Vibrational levels v = 0 to 4 of ⁷⁸Se¹H⁻

The ¹Σ⁺ state of ⁷⁸Se¹H⁻, not rotating, is modelled in cm⁻¹ on the whole line by

H = −43.37 d²/dx² + V, V = 32150y² − 1800y³ + 1100y⁴ − 600y⁵, y = 1 − e⁻ˣ < 1.

Here x = 1.6(r − 1.477) for a bond length r in Å, and the reduced mass 0.99496 u gives the kinetic coefficient K = 43.37. V was fitted to CCSD(T)/def2-TZVPPD energies from 1.19 to 2.07 Å (rms error 6 cm⁻¹ about its unrounded minimum) and made to keep a single well outside that range; the rounded numbers define H.

Enclose the eigenvalues E₀ < … < E₄. Could a single Morse curve have these 5 levels? All claims are about this model, not about experiment.

Bounds, including derived ones and any figure marked "at least", are rounded outwards (lower ones down, upper ones up). Unless stated otherwise, widths and differences come from the printed numbers.

A lower bound on E₄ from a trial function needs one on E₅ first. The Morse curve M = 30800y² lies under V, since V − M ≈ 1350y² − 1800y³ + 1100y⁴ − 600y⁵ is never negative for y ≤ 1 (Sturm's theorem). Its levels, 2311.533(v + ½) − 43.37(v + ½)², are lower bounds by the min–max principle: E₀ ≥ 1144.9, E₁ ≥ 3369.7, E₂ ≥ 5507.7, E₃ ≥ 7559.0, E₄ ≥ 9523.6 and E₅ ≥ 11401.4.

As trial functions take φ_v = exp(−(26.65 − v)x − 27.3e⁻ˣ) L_v^(53.3 − 2v)(54.6e⁻ˣ), with L a Laguerre polynomial. They are the eigenfunctions of a Morse curve close to 32323(y − 0.00549)², and their mean energies ε and variances σ² are rational. Kato's inequalities, ε − σ²/(β − ε) ≤ E_v ≤ ε + σ²/(ε − α) for E_(v−1) ≤ α < ε < β ≤ E_(v+1), pass each level's best bound so far to its neighbour. Going down, the first step is 9713.462 − 6832.7/(11401.4 − 9713.462) for E₄. Going up from E₀ ≤ 1170.89, the first step is 3441.742 + 2434.3/2270.852 for E₁.

v | ε | σ² | lower | upper
0 | 1170.889 | 1276 | 1170.32 | 1170.89
1 | 3441.742 | 2434.3 | 3440.62 | 3442.82
2 | 5622.609 | 2411.3 | 5621.45 | 5623.72
3 | 7713.248 | 3327.0 | 7711.58 | 7714.85
4 | 9713.462 | 6832.7 | 9709.41 | 9716.89

Lehmann's method uses all functions at once: if (H − λ)(H − 11401.4) is negative on a j-dimensional space, at least j levels lie between λ and 11401.4, and as at most 5 lie below that, E_(5−j) > λ. Take exp(−(22.65 + k)x − 27.3e⁻ˣ) for k = 0, …, N − 1, which span φ₀ to φ₄ at N = 5. With Ritz values from above, the widths, in parts per million of the fundamental (2271 cm⁻¹), are as follows. The first row is the table above, and the others are taken before rounding. Only the first row's time includes optimizing the exponents.

functions | E₀ | E₁ | E₂ | E₃ | E₄ | time
one each | 250 | 970 | 1000 | 1400 | 3300 | 500 ms
N = 5 | 2.1 | 23 | 100 | 330 | 1700 | 6 ms
N = 9 | <0.001 | <0.001 | 0.0085 | 0.060 | 11 | 8 ms
N = 13 | <0.001 | <0.001 | <0.001 | <0.001 | 0.059 | 10 ms

Combining the same 5 functions divides the width by 120 for E₀, and by 1.9 for E₄. For v = 1 and 2, ε is provably below E_v (by up to 0.095), so the mean alone would have been a false upper bound. The best of these enclosures for ⁷⁸Se¹H⁻, rounded outwards, are:

v | E_v | E_v − 2E_(v−1) + E_(v−2)
0 | [1170.3869, 1170.3870] | –
1 | [3441.7900, 3441.7901] | –
2 | [5622.7041, 5622.7042] | [−90.4892, −90.4888]
3 | [7712.9261, 7712.9262] | [−90.6923, −90.6919]
4 | [9712.3030, 9712.3033] | [−90.8453, −90.8447]

A Morse spectrum has equal second differences, so these levels are not one. Extrapolating it from the lowest three gives 6E₂ − 8E₁ + 3E₀ for v = 4. That lies in [9713.0645, 9713.0662], and is too high by at least 0.76 cm⁻¹.

Gaps and ratios use the printed bounds unless stated. Intermediate decimals and uncertified values are each rounded from full precision.